He⁺ in a trap and in an electric field of 0.2, m = 2: a lower bound from the local energy, built term by term

An electron moves at distance r from a nucleus of charge 2 fixed at the origin. A harmonic trap of frequency 0.2 is centred on the origin. An electric field of 0.2 is parallel to z. E is the lowest level with angular momentum 2 about the z axis. In atomic units
  H = −∇²/2 + V, with V = −2/r + z/5 + r²/50.
A large variational calculation gives E ≈ −0.176853 (computed). The task is to prove a lower bound without a basis set.

The configurations are |z| ≤ r. The lowest state is unique and has no nodes beyond those that its symmetry forces, so it is χ times a function of r and z, where χ = (x + iy)². As ∇²χ = 0, ∇²(χf) = χΔf, where Δf = ∇²f + 2∇χ·∇f/χ. Then
  |∇r|² = 1, |∇z|² = 1, ∇r·∇z = z/r, Δr = 6/r, Δz = 0.

The local energy of φ = χ exp(−S) is
  W = Hφ/φ = V + ΔS/2 − |∇S|²/2.
For any state ψ of this form, integration by parts gives ⟨ψ|H − W|ψ⟩ = ∫|∇ψ − ψ∇φ/φ|²/2 ≥ 0, so E ≥ inf W (Barta's inequality). Here S must be finite inside the region. It may have cusps, but no kink across a surface, which would add a delta function to W. W is concave in the coefficients of S, so optimizing them is a convex problem with one constraint for each configuration, and only a few constraints are active. Adding a multiple of f to S changes W at the rate Δf/2 − ∇S·∇f. It can raise the best bound by at most its coefficient times the sum of these rates, weighted by the active constraints' Lagrange multipliers. Limits are for ε → 0⁺. Where W diverges, the constraint is that its leading coefficient is not negative, and the rates are those of that coefficient. The rates use the printed coefficients. Multipliers and optimized values are only computed. The multipliers add up to 1, apart from those where W diverges, and negligible ones are left out. “Proved” means that W ≥ the bound, with its denominators cleared, was verified rigorously for all configurations by Bernstein subdivision. Proved bounds are rounded down, and the gaps and their percentages come from the bounds and E as printed.

Start with S = αr + βz, for which
  W = (3α − 2)/r − α²/2 − β²/2 − αβz/r + z/5 + r²/50.
With β = 0.64 and α = 1, E ≥ −0.38 is proved, which leaves a gap of 0.20 to the computed E.
At the optimum, the active constraints are:
  (1) r = 5.9, z = −5.9 (along −z): multiplier 0.8
  (2) r = 2.1, z = 2.1 (along +z): multiplier 0.2
Constraint (1) lies on r = ℓ, z = −ℓ for some ℓ, where
  W = (3α − 2)/ℓ − (α − β)²/2 − ℓ/5 + ℓ²/50.

Each new term comes from a scan of simple ones, with constants sized from the variational wave function. Every candidate in turn is added, with all the coefficients roughly optimized, and one is picked by how much of the gap it closes, with a penalty for a long Δf. The other candidates shown are sampled afterwards, favouring those that gain, but leaving out any that beat it or nearly tie. Pairs of the candidates shown are tried too, though some may be skipped. A pair is kept only if it looks clearly better than those tried that include the term picked and have no tiny coefficient. The search also tries dropping a term that it added earlier, or changing any constant in it. These tries are reported only when they are adopted.

Round 1. About 55 candidates are tried for a term γf, including these:
  f = z/(2 + r)², Δf = 6z/(2 + r)⁴ − 16z/(r(2 + r)³).
  f = z²/(30 + r²), Δf = 2/(30 + r²) − 22z²/(30 + r²)² + 8r²z²/(30 + r²)³.
  f = ln(50 + z²), Δf = 2/(50 + z²) − 4z²/(50 + z²)².
  f = ln(3 + r − z), Δf = 6/(r(3 + r − z)) − 2/(3 + r − z)² + 2z/(r(3 + r − z)²).
  f = z³/r, Δf = 6z/r − 10z³/r³.
  f = z², Δf = 2.
  f = ln(10 + r − z), Δf = 6/(r(10 + r − z)) − 2/(10 + r − z)² + 2z/(r(10 + r − z)²).
With all the coefficients optimized again:
  f | rates at (1), (2) | weighted sum | best γ | bound
  z/(2 + r)² | 0.0088, −0.091 | −0.011 | −2.6 | −0.360
  z²/(30 + r²) | −0.088, −0.18 | −0.11 | −1.1 | −0.253
  ln(50 + z²) | −0.048, −0.11 | −0.060 | −1.8 | −0.270
  ln(3 + r − z) | −0.023, 0.48 | 0.078 | 1.9 | −0.320
  z³/r | 6.2, −8.9 | 3.2 | 0.025 | −0.309
  z² | −3.2, −5.9 | −3.7 | −0.025 | −0.273
  ln(10 + r − z) | −0.014, 0.14 | 0.017 | 6.9 | −0.325
Keep z²/(30 + r²), so that S = αr + βz + γz²/(30 + r²).
With γ = −1.1, β = 0.67 and α = 1.13, E ≥ −0.254 is proved, which leaves a gap of 0.077.
At the optimum, the active constraints are:
  (1) r = 5.37, z = −4.35 (at 144° to +z): multiplier 0.6
  (2) r = 4.36, z = −2.2 (at 120° to +z): multiplier 0.4

Round 2. About 55 candidates are tried for a term δf, including these:
  f = 1/(2 + r + z), Δf = −6/(r(2 + r + z)²) + 4/(2 + r + z)³ + 4z/(r(2 + r + z)³).
  f = ln(10 + r²), Δf = 14/(10 + r²) − 4r²/(10 + r²)².
  f = 1/(5 + r + z), Δf = −6/(r(5 + r + z)²) + 4/(5 + r + z)³ + 4z/(r(5 + r + z)³).
  f = 1/(30 + r − z), Δf = −6/(r(30 + r − z)²) + 4/(30 + r − z)³ − 4z/(r(30 + r − z)³).
With all the coefficients optimized again:
  f | rates at (1), (2) | weighted sum | best δ | bound
  1/(2 + r + z) | −0.0052, 0.029 | 0.0085 | no gain (meaning under about 1% of what is left to gain)
  ln(10 + r²) | −0.0018, −0.033 | −0.014 | −3.4 | −0.220
  1/(5 + r + z) | −0.0030, 0.0078 | 0.0013 | 15 | −0.247
  1/(30 + r − z) | 0.00012, −0.000025 | 0.000062 | 540 | −0.232
Keep ln(10 + r²), so that S = αr + βz + γz²/(30 + r²) + δ ln(10 + r²).
With δ = −3.4, γ = −1.8, β = 0.54 and α = 2.1, E ≥ −0.221 is proved, which leaves a gap of 0.044.
At the optimum, the active constraints are:
  (1) r = 3.05, z = −0.97 (at 109° to +z): multiplier 0.53
  (2) r = 6.16, z = −5.26 (at 149° to +z): multiplier 0.47

Round 3. About 50 candidates are tried for a term ηf, including these:
  f = r²/(20 + r), Δf = 14/(20 + r) − 10r/(20 + r)² + 2r²/(20 + r)³.
  f = z/(2 + r)².
  f = z²/(20 + r), Δf = 2/(20 + r) − 10z²/(r(20 + r)²) + 2z²/(20 + r)³.
  f = z²/(2 + r)², Δf = 2/(2 + r)² − 20z²/(r(2 + r)³) + 6z²/(2 + r)⁴.
  f = z².
  f = z²/r, Δf = 2/r − 8z²/r³.
With all the coefficients optimized again:
  f | rates at (1), (2) | weighted sum | best η | bound
  r²/(20 + r) | 0.070, −0.050 | 0.014 | 1.4 | −0.207
  z/(2 + r)² | −0.0090, 0.0014 | −0.0041 | −5.2 | −0.200
  z²/(20 + r) | 0.0673, −0.104 | −0.013 | −1.1 | −0.215
  z²/(2 + r)² | 0.055, −0.036 | 0.012 | 0.69 | −0.214
  z² | 1.6, −2.6 | −0.37 | −0.033 | −0.216
  z²/r | 0.47, −0.41 | 0.056 | 0.084 | −0.216
Keep z/(2 + r)², so that S = αr + βz + γz²/(30 + r²) + δ ln(10 + r²) + ηz/(2 + r)².
With η = −5.2, δ = −4.5, γ = −1, β = 0.777 and α = 2.57, E ≥ −0.201 is proved, which leaves a gap of 0.024.
At the optimum, the active constraints are:
  (1) r = 6.03, z = −4.59 (at 140° to +z): multiplier 0.48
  (2) r = 3.3, z = −1.72 (at 121° to +z): multiplier 0.46
  (3) r = 2.8, z = −2.8 (along −z): multiplier 0.03
  (4) r = 2.6, z = 2 (at 40° to +z): multiplier 0.03

Round 4. About 50 candidates are tried for a term ζf, including these:
  f = ln(5 + r), Δf = 6/(r(5 + r)) − 1/(5 + r)².
  f = r²/(20 + r).
  f = z²/r.
  f = z³/r.
  f = z²/(2 + r)².
With all the coefficients optimized again:
  f | rates at (1), (2), (3), (4) | weighted sum | best ζ | bound
  ln(5 + r) | −0.025, 0.019, 0.10, −0.084 | −0.0028 | −5.8 | −0.1924
  r²/(20 + r) | −0.072, 0.090, 0.23, −0.090 | 0.011 | 1.4 | −0.1913
  z²/r | −0.107, 0.300, −1.30, −1.81 | −0.0067 | no gain
  z³/r | 0.12, −1.5, 3.3, −4.9 | −0.68 | −0.00076 | −0.2001
  z²/(2 + r)² | −0.00648, 0.0304, −0.188, −0.226 | −0.0015 | no gain
Keep r²/(20 + r), so that S = αr + βz + γz²/(30 + r²) + δ ln(10 + r²) + ηz/(2 + r)² + ζr²/(20 + r).
With ζ = 1.4, η = −3.1, δ = −2.2, γ = −0.8, β = 0.79 and α = 1.36, E ≥ −0.1914 is proved, which leaves a gap of 0.015.
At the optimum, the active constraints are:
  (1) r = 6, z = −4.6 (at 140° to +z): multiplier 0.677
  (2) r = 2.92, z = −0.66 (at 103° to +z): multiplier 0.26
  (3) r = 2.2, z = −2.2 (along −z): multiplier 0.06
  (4) r = 2.3, z = 2.3 (along +z): multiplier 0.003

Round 5. About 40 candidates are tried for a term κf, including these:
  f = z²/(100 + r²), Δf = 2/(100 + r²) − 22z²/(100 + r²)² + 8r²z²/(100 + r²)³.
  f = z/(30 + r²), Δf = 8r²z/(30 + r²)³ − 18z/(30 + r²)².
  f = z².
  f = 1/(30 + r − z).
  f = 1/(10 + r − z), Δf = −6/(r(10 + r − z)²) + 4/(10 + r − z)³ − 4z/(r(10 + r − z)³).
  f = ln(3 + r − z).
With all the coefficients optimized again:
  f | rates at (1), (2), (3), (4) | weighted sum | best κ | bound
  z²/(100 + r²) | −0.0067, 0.015, 0.0013, −0.066 | −0.00076 | −0.91 | −0.1909
  z/(30 + r²) | 0.0011, −0.011, 0.017, −0.049 | −0.0012 | −7.5 | −0.1868
  z² | −0.664, 1.62, 0.621, −6.75 | −0.011 | no gain
  1/(30 + r − z) | 0.00028, −0.00054, −0.00091, −0.0014 | −0.0000096 | −340 | −0.1895
  1/(10 + r − z) | 0.00129, −0.00274, −0.00441, −0.0130 | −0.00014 | −43 | −0.1863
  ln(3 + r − z) | −0.037, 0.076, 0.12, 0.43 | 0.0032 | 1.6 | −0.1869
Keep 1/(10 + r − z), so that S = αr + βz + γz²/(30 + r²) + δ ln(10 + r²) + ηz/(2 + r)² + ζr²/(20 + r) + κ/(10 + r − z).
With κ = −43, ζ = 2.5, η = −0.8, δ = −2, γ = −0.07, β = 0.964 and α = 0.767, E ≥ −0.1866 is proved, which leaves a gap of 0.0097.

In all, S = 0.767r + 0.964z − 0.07z²/(30 + r²) − 2 ln(10 + r²) − 0.8z/(2 + r)² + 2.5r²/(20 + r) − 43/(10 + r − z)
gives E ≥ −0.1866. The gap is 4.8% of the first one. Optimized, all the terms give −0.1863, and leaving out one that was added earlier would give:
  without z²/(30 + r²): −0.1864
  without ln(10 + r²): −0.212
  without z/(2 + r)²: −0.1865
  without r²/(20 + r): −0.199